Critical couplings of the tail 1/r⁸ with interior r, from Birman–Schwinger traces

In the continuum in three dimensions, H = −∇² − g v(r) (ħ = 1, mass ½), with v(r) = r for r < 1 and v(r) = 1/r⁸ beyond. Bound states with ℓ = 3 appear at couplings g₁ < g₂ < …. Bound the first two from the sums Tₙ = Σⱼ gⱼ⁻ⁿ, then repeat for ℓ = 4 and for ℓ = 5.

Bounds are rounded outwards (lower ones down, upper ones up). Percentages come from the printed numbers.

At zero energy and r < 1 the radial function is r³f, with f″ + 8f′/r = −g v f and f(0) = 1, and for r > 1 the decaying radial function is h/r⁴, with h″ − 6h′/r = −g v h and h(∞) = 1. They match when the Jost function D(g) = f h + (f′h − f h′)/7, at r = 1, vanishes. In f = Σ(−g)ⁿfₙ and h = Σ(−g)ⁿhₙ, each order multiplies by v and then turns r^p into r^(p+2)/((p + 2)(p + 9)) inside, and r^(−p) into r^(2−p)/((p − 2)(p + 5)) outside. With D = Σ(−g)ⁿdₙ:

f₁ = r³/30 and h₁ = 1/(78r⁶), so at r = 1, f₁ = 1/30, f₁′ = 1/10, h₁′ = −1/13
d₁ = 1/21 + 1/42 = 1/14 ≈ 0.07142857
f₂ = r⁶/2340 and h₂ = 1/(17784r¹²), so at r = 1, f₂ = 1/2340, f₂′ = 1/390, h₂′ = −1/1482
d₂ = 1/1260 + 4/4095 + 1/6552 = 1/520 ≈ 0.001923077
f₃ = r⁹/336960 and h₃ = 1/(8002800r¹⁸), so at r = 1, f₃ = 1/336960, f₃′ = 1/37440, h₃′ = −1/444600
d₃ = 1/147420 + 19/1277640 + 11/1867320 + 1/2240784 = 151/5394480 ≈ 0.00002799158
d₄ = 557/2157792000, d₅ = 17/10291008000, d₆ ≈ 7.787081×10⁻¹²

Decimals are shown rounded, and later steps use unrounded values. D is the determinant Π(1 − g/gⱼ) of a positive kernel, so T₁ = d₁, T₂ = d₁T₁ − 2d₂, and so on by Newton's identities:

T₂ = 1/196 − 1/260 = 4/3185 ≈ 0.001255887
T₃ = 2/22295 − 1/7280 + 151/1798160 = 40/1101373 ≈ 0.00003631830
T₄ = 20/7709611 − 1/414050 + 151/75522720 − 557/539448000 = 70673/61676888000 ≈ 1.145859×10⁻⁶
T₅ ≈ 3.697989×10⁻⁸, T₆ ≈ 1.201538×10⁻⁹

Positivity means Tₙ^(−1/n) < g₁ < Tₙ₋₁/Tₙ. By Bonferroni's inequalities, the first zero of D cut off at order n is a lower bound for odd n and an upper one for even n. A validated node count gives 30.67800 < g₁ < 30.67801, and brackets give each printed bound's relative error, from the middle of that interval.

n | Tₙ^(−1/n) | Tₙ₋₁/Tₙ | zero at order n
1 | 14.0 (54%) | none | 14.0 (54%)
2 | 28.2 (8.1%) | 56.9 (85%) | none
3 | 30.19 (1.6%) | 34.6 (13%) | 24.2 (21%)
4 | 30.56 (0.38%) | 31.7 (3.3%) | none
5 | 30.648 (0.098%) | 30.99 (1.0%) | 30.10 (1.9%)
6 | 30.6697 (0.027%) | 30.778 (0.33%) | 30.755 (0.25%)

Four traces also define a 2×2 Ritz problem, (T₁ − gT₂)(T₃ − gT₄) = (T₂ − gT₃)², or g² − 301.8361g + 8470.756 = 0. Its roots G₁ ≈ 31.312 and G₂ ≈ 270.52 give g₁ ≤ 31.32, 1.6 times closer than T₃/T₄, and g₂ ≤ 271. Taking G₂⁻⁴ ≈ 1.87×10⁻¹⁰ out of T₄ raises that trace's bound from 30.5644 to g₁ ≥ 30.5657, which removes 1.1% of its error. Taking G₁⁻² ≈ 0.0010199 out of T₂ gives g₂ ≥ 65.0, which is 28% below the node count's g₂ ≈ 89.966.

For ℓ = 4, the divisors are (p + 2)(p + 11) and (p − 2)(p + 7), and D = f h + (f′h − f h′)/9:
f₁ = r³/36 and h₁ = 1/(90r⁶), so at r = 1, f₁ = 1/36, f₁′ = 1/12, h₁′ = −1/15
d₁ = 1/27 + 1/54 = 1/18 ≈ 0.05555556
f₂ = r⁶/3240 and h₂ = 1/(22680r¹²), so at r = 1, f₂ = 1/3240, f₂′ = 1/540, h₂′ = −1/1890
d₂ = 1/1944 + 1/1620 + 1/9720 = 1/810 ≈ 0.001234568
f₃ = r⁹/524880 and h₃ = 1/(11022480r¹⁸), so at r = 1, f₃ = 1/524880, f₃′ = 1/58320, h₃′ = −1/612360
d₃ = 1/262440 + 7/874800 + 1/306180 + 1/3674160 = 47/3061800 ≈ 0.00001535045
d₄ = 491/3968092800
T₂ = 1/324 − 1/405 = 1/1620 ≈ 0.0006172840
T₃ = 1/29160 − 1/14580 + 47/1020600 = 1/85050 ≈ 0.00001175779
T₄ = 1/1530900 − 1/1312200 + 47/55112400 − 491/992023200 = 247/992023200 ≈ 2.489861×10⁻⁷
Then g² − (369810/869)g + 15309000/869 = 0, so 44.76 ≤ g₁ ≤ 46.5 and, from T₃, 82 ≤ g₂ ≤ 380.

For ℓ = 5, the divisors are (p + 2)(p + 13) and (p − 2)(p + 9), and D = f h + (f′h − f h′)/11:
f₁ = r³/42 and h₁ = 1/(102r⁶), so at r = 1, f₁ = 1/42, f₁′ = 1/14, h₁′ = −1/17
d₁ = 1/33 + 1/66 = 1/22 ≈ 0.04545455
f₂ = r⁶/4284 and h₂ = 1/(28152r¹²), so at r = 1, f₂ = 1/4284, f₂′ = 1/714, h₂′ = −1/2346
d₂ = 1/2772 + 5/11781 + 1/13464 = 9/10472 ≈ 0.0008594347
f₃ = r⁹/771120 and h₃ = 1/(14695344r¹⁸), so at r = 1, f₃ = 1/771120, f₃′ = 1/85680, h₃′ = −1/816408
d₃ = 1/424116 + 23/4806648 + 13/6503112 + 1/5574096 = 229/24567312 ≈ 9.321329×10⁻⁶
d₄ = 1901/28498081920
T₂ = 1/484 − 9/5236 = 5/14399 ≈ 0.0003472463
T₃ = 5/316778 − 9/230384 + 229/8189104 = 290/61930099 ≈ 4.682699×10⁻⁶
T₄ = 145/681231089 − 45/150786328 + 229/540480864 − 1901/7124520480 ≈ 7.128620×10⁻⁸
Then g² − 571.1660g + 32648.00 = 0, so 61.20 ≤ g₁ ≤ 64.5 and, from T₃, 101 ≤ g₂ ≤ 507.

In these two cases node counts give g₁ ≈ 45.056 and 61.794, and g₂ ≈ 115.76 and 144.15, so g₂/g₁ goes from 2.93 to 2.57 and 2.33. Bargmann's 1/T₁ now falls short of g₁ by 60% and 64%, and T₂^(−1/2) by 11% and 13%. Since 64.5 < 65.0, the first ℓ = 5 level binds before the second ℓ = 3 level.